A two-dimensional donor in a disc with a magnetic field and a Robin wall: Temple and Lehmann bounds

In effective atomic units, H = ½(−i∇ + A)² − 2/r acts in the 2D continuum region r < 6, with ∂ψ/∂r = −0.25ψ at r = 6. The vector potential A_φ = 0.025r describes a uniform field B = 0.05. States go as e^(imφ). Enclose E, the second level with m = −2. Levels are counted within that sector.

Bounds, including intermediate ones, are rounded outwards (lower ones down, upper ones up). Gaps and percentages come from the printed numbers.

If E < ρ ≤ E₃, the third level, then (H − E)(H − ρ) ≥ 0. That gives Temple's E ≥ ⟨H⟩ − variance/(ρ − ⟨H⟩) whenever ⟨H⟩ < ρ. Here ½(m/r + A_φ)² = 2/r² − 0.05 + 0.0003125r². A polynomial with two nodes whose local energy Hψ/ψ is proved to exceed 0.571 shows that E₃ does too. Rounding down, take ρ = 0.57.

Put r = 6x and write the radial function as r² f(x). On 0 < x < 1,
  Hf = [−100x f″ − 500f′ − (2400 + 360x − 81x³)f]/(7200x).
The measure is x⁵ dx, and f needs f′(1) = −(7/2)f(1). The first three basis functions are
  f₁ = 9 − 7x,  Hf₁ = −(181/72)/x + 113/60 + (7/20)x + (81/800)x² − (63/800)x³
  f₂ = 11x − 9x²,  Hf₂ = −(55/72)/x − 13/6 + (49/20)x + (9/20)x² + (99/800)x³ − (81/800)x⁴
  f₃ = 13x² − 11x³,  Hf₃ = −13/6 − (9/8)x + (181/60)x² + (11/20)x³ + (117/800)x⁴ − (99/800)x⁵
i, j | ⟨fᵢ, fⱼ⟩ | ⟨fᵢ, Hfⱼ⟩ | ⟨Hfᵢ, Hfⱼ⟩
1, 1 | 13/8 | −427837/864000 | ≈0.181566496
1, 2 | 39/28 | −468307/1188000 | ≈0.145424664
2, 2 | 49/40 | −944303/3024000 | ≈0.119408572
1, 3 | 437/360 | −10758871/33264000 | ≈0.121896677
2, 3 | 49/45 | −49789/196560 | ≈0.103709102
3, 3 | 59/60 | −4867/24192 | ≈0.0946681121

The 2×2 secular equation ε² + 0.314650ε − 0.0150624 ≈ 0 has roots −0.35685 and 0.042209 (rounded up), so E ≤ 0.042209. Lehmann's vector, which maximizes the Temple bound, is near
  f = 7f₁ − 9f₂ = 63 − 148x + 81x²,
  Hf = −(193/18)/x + 1961/60 − (98/5)x − (2673/800)x² − (333/200)x³ + (729/800)x⁴,
with ⟨H⟩ ≈ 0.0332 and variance 0.07214. Subtracting 0.07214/0.5368 ≈ 0.1344 gives E ≥ −0.102.
The 3×3 secular equation ε³ − 0.334894ε² − 0.305452ε − 0.0153593 ≈ 0 has roots −0.37323, −0.053995 and 0.76213 (rounded up), so E ≤ −0.053995. Lehmann's vector is near
  f = 7f₁ − 13f₂ + 5f₃ = 63 − 192x + 182x² − 55x³,
  Hf = −(23/3)/x + 1831/60 − (1401/40)x + (23861/2400)x² + (59/100)x³ + (819/400)x⁴ − (99/160)x⁵,
with ⟨H⟩ ≈ −0.0300 and variance 0.02241. Subtracting 0.02241/0.6 ≈ 0.0374 gives E ≥ −0.0674.

More polynomials close the gap, which is given relative to Δ = E₃ − E ≈ 0.636:
functions | Ritz upper | Temple with Ritz's vector | Lehmann lower | gap/Δ | seconds
2 | 0.05 | −0.11 | −0.11 | 0.25 | 0.002
3 | −0.053 | −0.084 | −0.067 | 0.022 | 0.003
4 | −0.0647 | −0.0677 | −0.0666 | 0.0030 | 0.005
5 | −0.065257 | −0.065367 | −0.065280 | 3.6e-5 | 0.008
7 | −0.065268695 | −0.065268719 | −0.065268713 | 2.8e-8 | 0.008

At ρ = 0.57, raising the lower bound from −0.067 to −0.065268713 closes 12% of the 3-function gap.

Local-energy bounds on the same level as the outer wall moves:
outer wall's r | lower | upper
4.2 | 0.31565 | 0.31566
5.4 | 0.01018 | 0.01019
6 | −0.06527 | −0.06526
7.8 | −0.16653 | −0.16652
The level crosses zero between r = 5.4 and 6.